The one-dimensional soft-Coulomb model of [He–H–H]⁺

Three electrons on a continuous line repel by w(r) = 1/√(r² + 0.25), in atomic units. Fixed nuclei of charges 2, 1 and 1 at x = −2, 0 and 2 attract each with v(x) = −2/√((x + 2)² + 0.25) − 1/√(x² + 0.25) − 1/√((x − 2)² + 0.25). E is the lowest doublet, and E′ the lowest quartet. Nuclear repulsion is not included.

Bounds, including those on v, orbital energies and Onsager's cost, are rounded outwards (lower ones down, upper ones up). Gaps and the percentage recovered come from the printed numbers.

Cutting the line at ±9 with Neumann conditions can only lower E, and v ≥ −0.487 outside. With one, two or three electrons out there, their repulsion dropped and the rest bounded as below, the energy is at least −5.888 − 0.487 = −6.375, −3.498 − 2 × 0.487 = −4.472 or −3 × 0.487 = −1.461. So a lower bound for |x| < 9 holds on the whole line, up to −6.375.

At the nuclei, v(−2) = −4 − 1/√4.25 − 1/√16.25 = −4.733, v(0) = −2/√4.25 − 2 − 1/√4.25 = −3.455 and v(2) = −2/√16.25 − 1/√4.25 − 2 = −2.981. Inside the cuts, orbitals 1 to 4 have energies of at least −3.498, −2.676, −2.111, −1.521. Dropping w gives E ≥ −2 × 3.498 − 2.676 = −9.672.

Onsager: w is positive definite, so the three electrons with countercharges 1.2, 0.7 and 0.5 at −2, 0 and 2 have energy ≥ 0, self-terms included. In place of their repulsion, v becomes −0.8/√((x + 2)² + 0.25) − 0.3/√(x² + 0.25) − 0.5/√((x − 2)² + 0.25), at a cost of ½(3 + 1.2² + 0.7² + 0.5²)w(0) + 1.19w(2) + 0.6w(4) ≤ 5.907. The new levels inside the cuts give E ≥ −2 × 1.229 − 0.913 − 5.907 = −9.278, recovering 18% of w's effect (about 2.15).

A preliminary trial state gives E ≤ −7.51. Bazley's inequality w ≥ P[P(w + c)⁻¹P]⁻¹P − c holds for any projection P and shift c > 0. If P keeps the orbital products with energy under the cutoff −7.51 + 3c, all others stay at or above −7.51, and a finite matrix gives the bound. Projected singly, the pairs in the orbitals (1,1,2), even or odd under exchange, would trade means for harmonic means:
pair | number | ⟨w⟩ | 1/⟨1/(w + 0.15)⟩ − 0.15
(1,1) even | 1 | 1.294 | 1.095
(1,2) odd | 1.5 | 0.650 − 0.126 ≈ 0.524 | 0.456
(1,2) even | 0.5 | 0.650 + 0.126 ≈ 0.776 | 0.563
First order is about −9.672 + 1.294 + 1.5 × 0.524 + 0.5 × 0.776 ≈ −7.204. The cutoff −7.06 keeps 20 doublets and gives −7.595. The best trial state's main configurations in the first eight orbitals have these uncertified weights.
orbitals | energy | in that matrix's lowest state | in the best trial state
(1,1,2) | −2 × 3.498 − 2.676 = −9.672 | 0.6621 | 0.6288
(1,1,3) | −2 × 3.498 − 2.111 = −9.107 | 0.3093 | 0.3188
(1,2,4) | −3.498 − 2.676 − 1.521 = −7.695 | 0.0099 | 0.0130
(1,1,4) | −2 × 3.498 − 1.521 = −8.517 | 0.0085 | 0.0096
(2,2,3) | −2 × 2.676 − 2.111 = −7.463 | 0.0039 | 0.0067
(1,2,3) | −3.498 − 2.676 − 2.111 = −8.285 | 0.0027 | 0.0053
(1,2,2) | −3.498 − 2 × 2.676 = −8.850 | 0.0006 | 0.0028
all others | – | 0.0030 | 0.0150

Rayleigh–Ritz with walls at ±9 gives upper bounds, and gaps are relative to w's effect, 2.15.
c | cutoff | Neumann states | lower | upper | gap | time
0.15 | −7.06 | 20 | −7.60 | −7.49 | 5.1% | 50 ms
0.5 | −6.01 | 52 | −7.561 | −7.510 | 2.4% | 50 ms
1 | −4.51 | 151 | −7.541 | −7.520 | 0.98% | 70 ms
2 | −1.51 | 675 | −7.5304 | −7.5242 | 0.29% | 0.31 s
At the fixed cutoff −4.51, c = 0.05 gives −7.563, c = 0.5 gives −7.548, c = 1 gives −7.541 and c = 1.1 gives only the omitted states' −4.51 − 3 × 1.1 = −7.81. Altogether −7.5304 ≤ E ≤ −7.5242.

The same method encloses the other state.
state | bound without w (inside the cuts) | main orbitals and weight | lower | upper | minus E
lowest quartet | −8.285 | (1,2,3), 94% | −6.90808 | −6.90740 | [0.61612, 0.62300]

Moving the three nuclei gives:
spacings | nuclear repulsion | that plus E | E′ − E
1, 1 | 3w(1) + 2w(2) = 3.6534 | [−5.5920, −5.5832] | [1.4385, 1.4496]
1.5, 1.5 | 3w(1.5) + 2w(3) = 2.5550 | [−5.6825, −5.6757] | [0.9299, 0.9405]
2, 2 | 3w(2) + 2w(4) = 1.95135 | [−5.5791, −5.5728] | [0.61612, 0.62300]
2.5, 2.5 | 3w(2.5) + 2w(5) = 1.5747 | [−5.466, −5.454] | [0.42915, 0.44194]
3.5, 3.5 | 3w(3.5) + 2w(7) = 1.1335 | [−5.327, −5.301] | [0.25786, 0.28309]
So along this path the total has a local minimum between (1, 1) and (2, 2).